Lehmann's bounds on two ¹A₁ levels of LiH₃⁴⁺ (triangle with a long tail, R = 1.5 bohr)

Two electrons move in the continuum around fixed nuclei: H(1), H(2) and H(3) form an equilateral triangle of side R, and Li is a distance 2R beyond H(3), on the line from the triangle's centre, where R = 1.5. In atomic units Ĥ = h₁ + h₂ + 1/r₁₂, with h = −∇²/2 − 1/r_H(1) − 1/r_H(2) − 1/r_H(3) − 3/r_Li. Energies omit the nuclear repulsion, 3·1/1.5 + 3/3 + 2·3/4.364 ≈ 4.375. The point group is C2v, with H(1) at (0, 0.75, −2.37), H(2) at (0, −0.75, −2.37), H(3) at (0, 0, −1.07) and Li at (0, 0, 1.93). In the sector ¹A₁ (totally symmetric), the levels are E₀ ≤ E₁ ≤ …, with each multiplet counted once. Enclose the lowest few together.

Energy bounds are rounded outwards (lower ones and ρ down, upper ones up), and certified gaps are rounded up. The height above E₀ and its percentage come from the printed bounds.

The states of h below −0.93 are counted by the eigenvalues above 1 of its Birman–Schwinger kernel. Expanding that in 2024 Sturmians, with a bound on the rest, shows that eigenvalue number 24 is at most 0.994, so there are only 23: 11×a₁ + 5×b₂ + 5×b₁ + 2×a₂. Gaussian orbitals |i⟩ approximate those, and 3×a₁ + 2×b₂ + b₁ more allow for correlation. Bounds on their residuals prove h ≥ Σ eᵢ|i⟩⟨i| − 0.93(1 − P), where P projects on all 29. These are the main ones used below, with their radius about the centre of charge, their mean inverse distance from each kind of centre (which shows where they sit) and their e:

orbital | √⟨r²⟩ | ⟨1/r_H(1)⟩ | ⟨1/r_H(3)⟩ | ⟨1/r_Li⟩ | e
1a₁ | 2.01 | 0.23 | 0.33 | 3.00 | −5.296
2a₁ | 2.03 | 0.87 | 1.10 | 0.29 | −2.864
3a₁ | 1.96 | 0.54 | 0.62 | 0.56 | −2.226
4a₁ | 3.0 | 0.30 | 0.42 | 0.69 | −1.759
5a₁ | 2.7 | 0.45 | 0.63 | 0.60 | −1.741
6a₁ | 3.1 | 0.39 | 0.44 | 0.33 | −1.360
7a₁ | 3.2 | 0.29 | 0.35 | 0.33 | −1.243

Without repulsion a configuration has its bare energy, the sum of its e. A state with an electron outside P is only known to lie above −5.296 − 0.93 = −6.226, a ceiling on every bound from these orbitals. Bazley's projection restores part of the repulsion: by Cauchy–Schwarz, 1/r₁₂ is at least the operator that is (Q r₁₂ Q)⁻¹ on a set Q of configurations and 0 elsewhere, so that replacement lowers every level.

Alone in Q, a configuration is lifted by 1/⟨r₁₂⟩, which is less than its true ⟨1/r₁₂⟩, while the others stay at their bare energies. The lowest few are:

sector | configuration | bare | ⟨r₁₂⟩ | bare + 1/⟨r₁₂⟩ | ⟨1/r₁₂⟩
¹A₁ | (1a₁)² | −5.296 − 5.296 = −10.592 | 0.7296 | −9.22 | 1.87
¹A₁ | 1a₁ 2a₁ | −5.296 − 2.864 = −8.160 | 3.668 | −7.89 | 0.295
¹A₁ | 1a₁ 3a₁ | −5.296 − 2.226 = −7.522 | 2.653 | −7.15 | 0.559
¹A₁ | 1a₁ 4a₁ | −5.296 − 1.759 = −7.055 | 2.338 | −6.63 | 0.649
¹A₁ | 1a₁ 5a₁ | −5.296 − 1.741 = −7.037 | 2.640 | −6.66 | 0.628
¹A₁ | 1a₁ 6a₁ | −5.296 − 1.360 = −6.656 | 4.003 | −6.41 | 0.323
¹A₁ | 1a₁ 7a₁ | −5.296 − 1.243 = −6.539 | 3.480 | −6.25 | 0.333

That projection supplies a ρ ≤ Eₙ. Take the lowest n Ritz functions ψ of K correlated Gaussians, with upper bounds λ and residuals r = (Ĥ − λ)ψ. If their matrix of (Ĥ − x)(Ĥ − ρ) has k negative eigenvalues, then at least k levels lie between x and ρ, so Eₙ₋ₖ > x. That is Lehmann's bound. Even with half its kinetic energy, h is certified to stay above −11.8. So with T the electrons' kinetic energy and any s > 0, Ĥ + c ≥ (T + s)/2 for c = 23.6 + s/2. Dividing the product by Ĥ + c gives a weighted bound, in which (ρ + c)μ takes the place of ‖r‖² when x is near λ, for a certified μ ≥ 2⟨r|(T + s)⁻¹|r⟩. For comparison, "one by one" estimates the gap from applying that to single functions from the top down, each taking as its ρ the better of the result for the level above and Bazley's bound on it.

¹A₁ has 14·15/2 (a₁⊗a₁) + 7·8/2 (b₂⊗b₂) + 6·7/2 (b₁⊗b₁) + 2·3/2 (a₂⊗a₂) = 157 configurations. With Q made from the lowest orbitals:

orbitals | size of Q | E₀ ≥ | E₁ ≥ | E₂ ≥
1 | 1 | −9.222 | −8.160 | −7.522
2 | 3 | −9.221 | −7.888 | −7.522
3 | 6 | −9.213 | −7.880 | −7.110
4 | 7 | −9.212 | −7.880 | −7.110
6 | 10 | −9.210 | −7.880 | −7.109
9 | 21 | −9.180 | −7.878 | −7.100
13 | 38 | −9.175 | −7.878 | −7.097
23 | 99 | −9.166 | −7.878 | −7.092
26 | 124 | −9.131 | −7.877 | −7.089
29 | 157 | −9.025 | −7.876 | −7.085

Take n = 2, ρ = −7.085, s = 5 and c = 26.1. In brackets is each Ritz value's gap to its weighted lower bound, with both rounded outwards:

K | λ₀ | λ₁ | seconds
8 | −8.822 (1.734) | −7.777 (2.133) | 0.4
16 | −8.858 (0.253) | −7.846 (0.832) | 0.8
32 | −8.866 (0.049) | −7.864 (0.123) | 1.9
64 | −8.8680 (0.0039) | −7.8661 (0.0139) | 5.1
128 | −8.86818 (0.00024) | −7.8664 (0.0011) | 19
256 | −8.868188 (0.000036) | −7.86641 (0.00016) | 76

At K = 256, the certified gaps compare with the estimates from the matrix's diagonal alone:

level | ‖r‖²/(ρ − λ) | unweighted gap | μ(ρ + c)/(ρ − λ) | weighted gap | one by one
E₀ | 0.465/1.783188 ≈ 0.26 | 0.27 | 3.28×10⁻⁶·19.015/1.783188 ≈ 3.5×10⁻⁵ | 0.000036 | 6.0×10⁻⁵
E₁ | 0.369/0.78141 ≈ 0.47 | 0.48 | 5.95×10⁻⁶·19.015/0.78141 ≈ 0.00014 | 0.00016 | 0.00014

level | leading configurations (uncertified) | best enclosure | height above E₀
E₀ | (1a₁)² 96% | [−8.868224, −8.868188] | —
E₁ | 1a₁ 2a₁ 98% | [−7.86657, −7.86641] | [1.001618, 1.001814] (±0.0098%)